How many s, p, d, f and g electrons does U⁴⁵⁺ have?

U⁴⁵⁺ (silver-like uranium) has 47 electrons and a fixed nucleus, with H = Σᵢ(−½∇ᵢ² − 92/rᵢ) + W (continuum, nonrelativistic, atomic units), where W sums 1/rᵢⱼ over 1081 pairs. Let n count the electrons with orbital angular momentum l. Bound ⟨n⟩ in an exact ground state, of energy E.

Bounds are rounded outwards (lower ones down, upper ones up). The gap and percentages come from the printed numbers.

The Hartree–Fock determinant [Kr] 4d¹⁰ 4f ²F° gives E ≤ −24380. So for any number t, a lower bound L on H + tn gives, in the ground state, t⟨n⟩ ≥ L − E ≥ L + 24380. Smearing the 47 electrons to Gaussians of width s lowers their repulsion, and their difference from a screening charge (charges q shaped like exp(−r²/a²)) has a positive Coulomb energy. Dropping that square gives Onsager's inequality W ≥ Σᵢu(rᵢ) − D, with u(r) = maxₛ[Σq erf(r/√(a² + s²))/r − 1/(√(2π)s)] and D = ΣΣqq′/√(π(a² + a′²)). That leaves independent electrons, whose lowest levels we add up. At t = 0, (q, a) = (1.5, 0.015), (5.8, 0.043), (16.1, 0.11), (23.5, 0.28) gives D ≤ 5555.95 (the unrounded sum of self-energies near 59.8, 312, 940, 787 and cross terms near 216, 245, 142, 892, 543, 1419). At a few radii, with one term for each Gaussian and the smeared electron's self-energy last, adding the terms as rounded:

r | best s | u(r) | screened charge 92 − ru
0.01 | 0.011 | 83 + 145 + 164 + 95 − 36 = 451 | 87.5
0.02 | 0.014 | 62 + 136 + 162 + 94 − 28 = 426 | 83.5
0.05 | 0.023 | 29.7 + 98.9 + 151.6 + 93.4 − 17.3 = 356.3 | 74.2
0.1 | 0.037 | 15.0 + 57.3 + 125.1 + 90.1 − 10.8 = 276.7 | 64.3
0.2 | 0.065 | 7.5 + 29.0 + 78.3 + 79.3 − 6.1 = 188.0 | 54.4
0.5 | 0.17 | 3.00 + 11.60 + 32.18 + 45.55 − 2.35 = 89.98 | 47.0
1 | 0.42 | 1.50 + 5.80 + 16.08 + 23.38 − 0.95 = 45.81 | 46.2

Lower bounds on the filled levels of −½∇² − 92/r + u are 1s² −3797.74, 2s² −727.09, 2p⁶ −707.75, 3s² −240.04, 3p⁶ −230.51, 3d¹⁰ −212.45, 4s² −107.84, 4p⁶ −103.38, 4d¹⁰ −95.15, 4f −84.55, so E ≥ −19155.81 − 5555.95 ≥ −24712. That gap, 332 or 1.4% of the upper bound's size, gets divided by t, so t can't be small, while a large t distorts the atom.

The term tn shifts every level of one l by t, so t > 0 bounds the count from below and t < 0 from above. Each time the screening is refitted and the levels are refilled. An l that the determinant leaves empty is only lowered. The table has the best t tried from a round series, and, if that gives information, a smaller and a larger one.

l | t | L | count
s | 100 | −24066 | ≥ 3.1
s | 200 | −23554 | ≥ 4.1
s | 500 | −22354 | ≥ 4.0
s | −30 | −24958 | ≤ 19.3
s | −70 | −25378 | ≤ 14.3
s | −150 | −26997 | ≤ 17.5
p | 70 | −23758 | ≥ 8.8
p | 150 | −22810 | ≥ 10.4
p | 300 | −21910 | ≥ 8.2
p | −30 | −25256 | ≤ 29.2
p | −70 | −26209 | ≤ 26.2
p | −150 | −28659 | ≤ 28.6
d | 70 | −23904 | ≥ 6.8
d | 150 | −23165 | ≥ 8.1
d | 300 | −23044 | ≥ 4.4
d | −20 | −25112 | ≤ 36.6
d | −50 | −25733 | ≤ 27.1
d | −100 | −27169 | ≤ 27.9
f | 50000 | −24688 | ≥ −0.1 (no information)
f | −20 | −24826 | ≤ 22.3
f | −50 | −25246 | ≤ 17.4
f | −100 | −26169 | ≤ 17.9
g | −20 | −24712 | ≤ 16.6
g | −50 | −24723 | ≤ 6.9
g | −100 | −25528 | ≤ 11.5

With the s levels raised by 200, (q, a) = (1.7, 0.016), (6.1, 0.046), (14, 0.11), (25, 0.27) gives D ≤ 5479.34 and, per electron, the lower bounds 1s² −3602.88, 2p⁶ −711.51, 2s² −530.55, 3p⁶ −232.04, 3d¹⁰ −214.36, 4p⁶ −103.73, 4d¹⁰ −95.53, 4f⁵ −84.88, so H + tn ≥ −18073.84 − 5479.34 ≥ −23554. Compared with t = 0, the filling has 4 more in 4f, with 2 fewer in 3s and 2 fewer in 4s. Hence the s count is ≥ (−23554 + 24380)/200 ≥ 4.1.

With the p levels lowered by 70, (q, a) = (2.3, 0.018), (7.6, 0.054), (20.4, 0.14), (16.2, 0.5) gives D ≤ 4905.20 and, per electron, the lower bounds 1s² −3815.83, 2p⁶ −796.26, 2s² −745.47, 3p⁶ −316.63, 3s² −255.91, 3d¹⁰ −229.23, 4p⁶ −184.26, 5p⁶ −133.87, 4s² −118.56, 6p⁵ −110.74, so H + tn ≥ −21303.66 − 4905.20 ≥ −26209. Compared with t = 0, the filling has 6 more in 5p and 5 more in 6p, with 10 fewer in 4d and 1 fewer in 4f. Hence the p count is ≤ (−26209 + 24380)/(−70) ≤ 26.2.

With the d levels lowered by 50, (q, a) = (1.8, 0.016), (6.7, 0.049), (17.5, 0.12), (20.7, 0.32) gives D ≤ 5387.57 and, per electron, the lower bounds 1s² −3803.06, 2s² −731.43, 2p⁶ −712.27, 3d¹⁰ −266.55, 3s² −244.09, 3p⁶ −234.62, 4d¹⁰ −147.87, 4s² −110.41, 4p⁶ −105.99, 5d −105.96, so H + tn ≥ −20345.42 − 5387.57 ≥ −25733. Compared with t = 0, the filling has 1 more in 5d, with 1 fewer in 4f. Hence the d count is ≤ (−25733 + 24380)/(−50) ≤ 27.1.

Taking the best rows, and that each count lies between 0 and 47:

l | determinant | certified
s | 2 + 2 + 2 + 2 | 4.1 to 14.3
p | 6 + 6 + 6 | 10.4 to 26.2
d | 10 + 10 | 8.1 to 27.1
f | 1 | 0.0 to 17.4
g | 0 | 0.0 to 6.9

The lower bounds account for 22.6 of the 47 electrons, or 48%. The table shows a positive mean count for s, p and d, and leaves that open for f and g.